Making a bootstrap see the offset charge of a loop of four Josephson junctions

Superconducting islands 1, 2 and 3 and the ground, 0, are joined by the junctions 1–2 (area 0.5), 1–3 (area 0.75), 2–0 (area 2) and 3–0. A junction of the default area, 1, has capacitance C and Josephson energy 1, in units of e²/2C. A further capacitance C joins 1–2. H = 4(n − g)ᵀc⁻¹(n − g) + V, where c is the capacitance matrix in units of C, nⱼ = −i ∂/∂φⱼ counts Cooper pairs, with no cut-off, the offset charges are g = (0.2, 0.5, 0), and
  V = −2 cos φ₂ − cos φ₃ − 0.75 cos(φ₁ − φ₃) − 0.5 cos(φ₁ − φ₂).
Bound the ground energy E₀.

Bounds, including those on the charging energy, ε and the shift, are rounded outwards (lower ones down, upper ones up). Gaps and percentages come from the printed numbers.

Here c = [2.25, −1.5, −0.75; −1.5, 3.5, 0; −0.75, 0, 1.75], so the charging energy at g = 0 is (196n₁² + 168n₁n₂ + 168n₁n₃ + 108n₂² + 72n₂n₃ + 180n₃²)/63. With the offsets it is (4900n₁² + 4200n₁n₂ + 4200n₁n₃ + 2700n₂² + 1800n₂n₃ + 4500n₃² − 4060n₁ − 3540n₂ − 1740n₃ + 1291)/1575. With uⱼ = exp(iφⱼ), n − g has the same commutators as n, so squares alone can't prove more than the ground energy at g = 0. But charges are integers, which makes each of these products P nonnegative:
  n₁(n₁ − 1), n₂(n₂ − 1), n₃(n₃ − 1), (n₁ + n₂)(n₁ + n₂ − 1), (n₁ + n₃)(n₁ + n₃ − 1), (n₂ + n₃)(n₂ + n₃ − 1), (n₁ − n₃)(n₁ − n₃ − 1), (n₁ − n₂)(n₁ − n₂ + 1), (n₂ − n₃)(n₂ − n₃ − 1), (n₁ + n₂ + n₃)(n₁ + n₂ + n₃ − 1)

Subtracting
  0.2n₁(n₁ − 1)
leaves the charging energy (4585n₁² + 4200n₁n₂ + 4200n₁n₃ + 2700n₂² + 1800n₂n₃ + 4500n₃² − 3745n₁ − 3540n₂ − 1740n₃ + 1291)/1575, which is at least 0.0297 for all real n. Its offset can only raise the energy, so E₀ ≥ 0.0297 + min ε, where ε is the local energy of any exp F under (917n₁² + 840n₁n₂ + 840n₁n₃ + 540n₂² + 360n₂n₃ + 900n₃²)/315 + V. Take
  F = 0.59 cos φ₂ + 0.25 cos φ₃ + 0.19 cos(φ₁ − φ₃) + 0.22 cos(φ₁ − φ₂)
  ∂₁F = −0.19 sin(φ₁ − φ₃) − 0.22 sin(φ₁ − φ₂)
  ∂₂F = −0.59 sin φ₂ + 0.22 sin(φ₁ − φ₂)
  ∂₃F = −0.25 sin φ₃ + 0.19 sin(φ₁ − φ₃)
  ε = (−3093565 − 767520 cos φ₁ − 6228000 cos φ₂ − 1800000 cos φ₃ − 1012400 cos(φ₁ − φ₃) − 435200 cos(φ₁ − φ₂) + 1879740 cos 2φ₂ + 531000 cos(φ₂ + φ₃) − 745852 cos(φ₂ − φ₃) + 562500 cos 2φ₃ + 538080 cos(φ₁ + φ₂ − φ₃) + 456000 cos(φ₁ − 2φ₃) + 264000 cos(φ₁ − φ₂ + φ₃) − 802080 cos(φ₁ − φ₂ − φ₃) + 311520 cos(φ₁ − 2φ₂) + 352697 cos(2φ₁ − 2φ₃) + 214852 cos(2φ₁ − φ₂ − φ₃) + 298628 cos(2φ₁ − 2φ₂))/6300000
A sum of squares proves ε ≥ −1.71, so E₀ ≥ −1.6803. On the charge states (0, 0, 0), (0, 0, 1), (0, 1, 0), (0, 1, 1), (0, 2, 0), (1, 0, 0),
  H = [1291/1575, −0.5, −1, 0, 0, 0; −0.5, 4051/1575, 0, −1, 0, −0.375; −1, 0, 451/1575, −0.5, −1, −0.25; 0, −1, −0.5, 5011/1575, 0, 0; 0, 0, −1, 0, 5011/1575, 0; 0, −0.375, −0.25, 0, 0, 2131/1575],
and the vector (0.68, 0.17, 1, 0.17, 0.25, 0.15) gives E₀ ≤ −0.77.

Level L imposes ⟨O†O⟩ ≥ 0 on products of up to L of V's exponentials, or up to L − 1 and one charge, and ⟨O†PO⟩ ≥ 0 on products of up to L − 1. The duals are checked exactly. The gap is the distance to the best upper bound, relative to the shift E₀(g) − E₀(0) ≈ 0.0819.

L | free moments | lower bound without P | with P | gap | seconds
1 | 38 | −1.632 | −1.622 | 6.2 | 0.05
2 | 340 | −1.23570 | −1.16199 | 0.55 | 8

A trial state with all |nⱼ| ≤ 9 gives E₀ ≤ −1.117. At g = 0, the last bound without P and a similar trial state put E₀(0) in [−1.23570, −1.19939], so the shift lies in [0.0374, 0.1187]. At level 2 the heaviest term with P is about 0.42 O†PO, with P = n₁(n₁ − 1) and O ≈ 1 + 0.1u₂ − 0.1u₃ + 0.1u₃⁻¹ − 0.1u₁⁻¹u₂ − 0.1u₁⁻¹u₃, rounded to tenths and without any smaller terms.

kept at level 2 (selected cases) | lower bound | part of the full gain
no P | −1.23570 | 0%
only ⟨P⟩ ≥ 0 | −1.22329 | 16.8%
only single islands' P | −1.17224 | 86.1%
only P = n₁(n₁ − 1) | −1.18995 | 62.1%
only P = n₂(n₂ − 1) | −1.21323 | 30.5%
only P = n₃(n₃ − 1) | −1.23570 | 0%
only P = (n₁ + n₂)(n₁ + n₂ − 1) | −1.22050 | 20.6%
only P = (n₁ + n₃)(n₁ + n₃ − 1) | −1.19909 | 49.7%
only P = (n₂ + n₃)(n₂ + n₃ − 1) | −1.22917 | 8.9%
only P = (n₁ + n₂ + n₃)(n₁ + n₂ + n₃ − 1) | −1.22481 | 14.8%
everything | −1.16199 | 100%

The last optimum without P has ⟨n⟩ = g, and its least ⟨P⟩ is ⟨n₁(n₁ − 1)⟩ = −0.071, which no integer charge allows.

As the first offset varies:

g₁ | E₀, from level 2 and a trial state
0 | [−1.199, −1.167]
0.1 | [−1.192, −1.154]
0.3 | [−1.112, −1.061]
0.4 | [−1.052, −1.003]